Sobolev-type inequalities for a linear-plus-quadratic potential in five dimensions

(a) A particle in five dimensions has H = −∇² + V with V = 9r² + r (ħ²/2m = 1). E₀ is its lowest energy. Bound E₀ from below by integrals over the classically allowed region.
(b) As in (a), with V = 9r² + 4r.

Bounds are rounded outwards (lower ones down, upper ones up), and integrals are rounded up. Gaps and percentages come from the rounded numbers as printed.

(a) The ground state has no node, so work among radial states. Here ∇²ψ = ψ″ + 4ψ′/r, with weight r⁴.

On the line, a well −v binds with energy at most κ², where κ^(2p − 1) = Cₚ∫vᵖ, C₁ = 1/2, C₂ = 3/16 and C₃ = 5/36 (Keller's sharp form of Sobolev's inequality). In the variable ln r, H ≥ μ says that the well r²(μ − V) binds with κ ≤ 3/2. V increases, so for μ = V(R) it is enough that Cₚ∫r^(2p − 1)(μ − V)ᵖ dr over (0, R) is at most (3/2)^(2p − 1).

With r = Rs, μ − V = a(1 − s²) + b(1 − s), where a = 9R² and b = R. Let Iₚ = ∫r^(2p − 1)(μ − V)ᵖ over (0, R).

I₁ = R²(a/4 + b/6) = 9R⁴/4 + R³/6. At R = 1.05, with each term rounded up, that is at most 2.735 + 0.193 = 2.928, within the allowed 3, so E₀ ≥ 9·1.05² + 1.05 = 4389/400 = 10.9725.

I₂ = R⁴(a²/24 + 11ab/210 + b²/60) = 27R⁸/8 + 33R⁷/70 + R⁶/60. At R = 1.21, with each term rounded up, that is at most 15.51 + 1.8 + 0.06 = 17.37, within the allowed 18, so E₀ ≥ 9·1.21² + 1.21 = 14.3869.

I₃ = R⁶(a³/120 + 71a²b/4620 + ab²/105 + b³/504) = 243R¹²/40 + 1917R¹¹/1540 + 3R¹⁰/35 + R⁹/504. At R = 1.18, with each term rounded up, that is at most 44.28 + 7.69 + 0.45 + 0.01 = 52.43, within the allowed 2187/40, so E₀ ≥ 9·1.18² + 1.18 = 34279/2500 = 13.7116.

Upper bound. The mean energy of any trial state is at least E₀. The state ψ = e^(−a²r²/2) has ⟨rⁿ⁺²⟩/⟨rⁿ⟩ = (n + 5)/(2a²) and ⟨r⟩ = 8/(3√π·a), and kinetic energy 5a²/2. So ⟨H⟩ = 5a²/2 + 45/(2a²) + 8/(3√π·a), which has a minimum near a = 1.76, and a = 7/4 gives E₀ ≤ 245/32 + 360/49 + 32/(21√π) < 15.8630.

So 14.3869 ≤ E₀ ≤ 15.8630, a gap of 9.3% of the zero-point energy. Numerically (uncertified) E₀ ≈ 15.86231. On the same scale the lower bounds 10.9725, 14.3869 and 13.7116 miss it by 31%, 9.3% and 14%, and the upper by 0.0043%.

(b) With r = Rs, μ − V = a(1 − s²) + b(1 − s), where a = 9R² and b = 4R.

I₁ = R²(a/4 + b/6) = 9R⁴/4 + 2R³/3. At R = 1, with each term rounded up, that is at most 2.25 + 0.667 = 2.917, within the allowed 3, so E₀ ≥ 9 + 4 = 13.

I₂ = R⁴(a²/24 + 11ab/210 + b²/60) = 27R⁸/8 + 66R⁷/35 + 4R⁶/15. At R = 1.16, with each term rounded up, that is at most 11.07 + 5.33 + 0.65 = 17.05, within the allowed 18, so E₀ ≥ 9·1.16² + 4·1.16 = 10469/625 > 16.750.

I₃ = R⁶(a³/120 + 71a²b/4620 + ab²/105 + b³/504) = 243R¹²/40 + 1917R¹¹/385 + 48R¹⁰/35 + 8R⁹/63. At R = 1.13, with each term rounded up, that is at most 26.34 + 19.1 + 4.66 + 0.39 = 50.49, within the allowed 2187/40, so E₀ ≥ 9·1.13² + 4·1.13 > 16.012.

Upper bound. The state ψ = e^(−a²r²/2) has ⟨rⁿ⁺²⟩/⟨rⁿ⟩ = (n + 5)/(2a²) and ⟨r⟩ = 8/(3√π·a), and kinetic energy 5a²/2. So ⟨H⟩ = 5a²/2 + 45/(2a²) + 32/(3√π·a), which has a minimum near a = 1.83, and a = 9/5 gives E₀ ≤ 81/10 + 125/18 + 160/(27√π) < 18.388.

So 16.750 ≤ E₀ ≤ 18.388, a gap of 8.9% of the zero-point energy. Numerically (uncertified) E₀ ≈ 18.3777. On the same scale the lower bounds 13.000, 16.750 and 16.012 miss it by 29%, 8.9% and 13%, and the upper by 0.056%.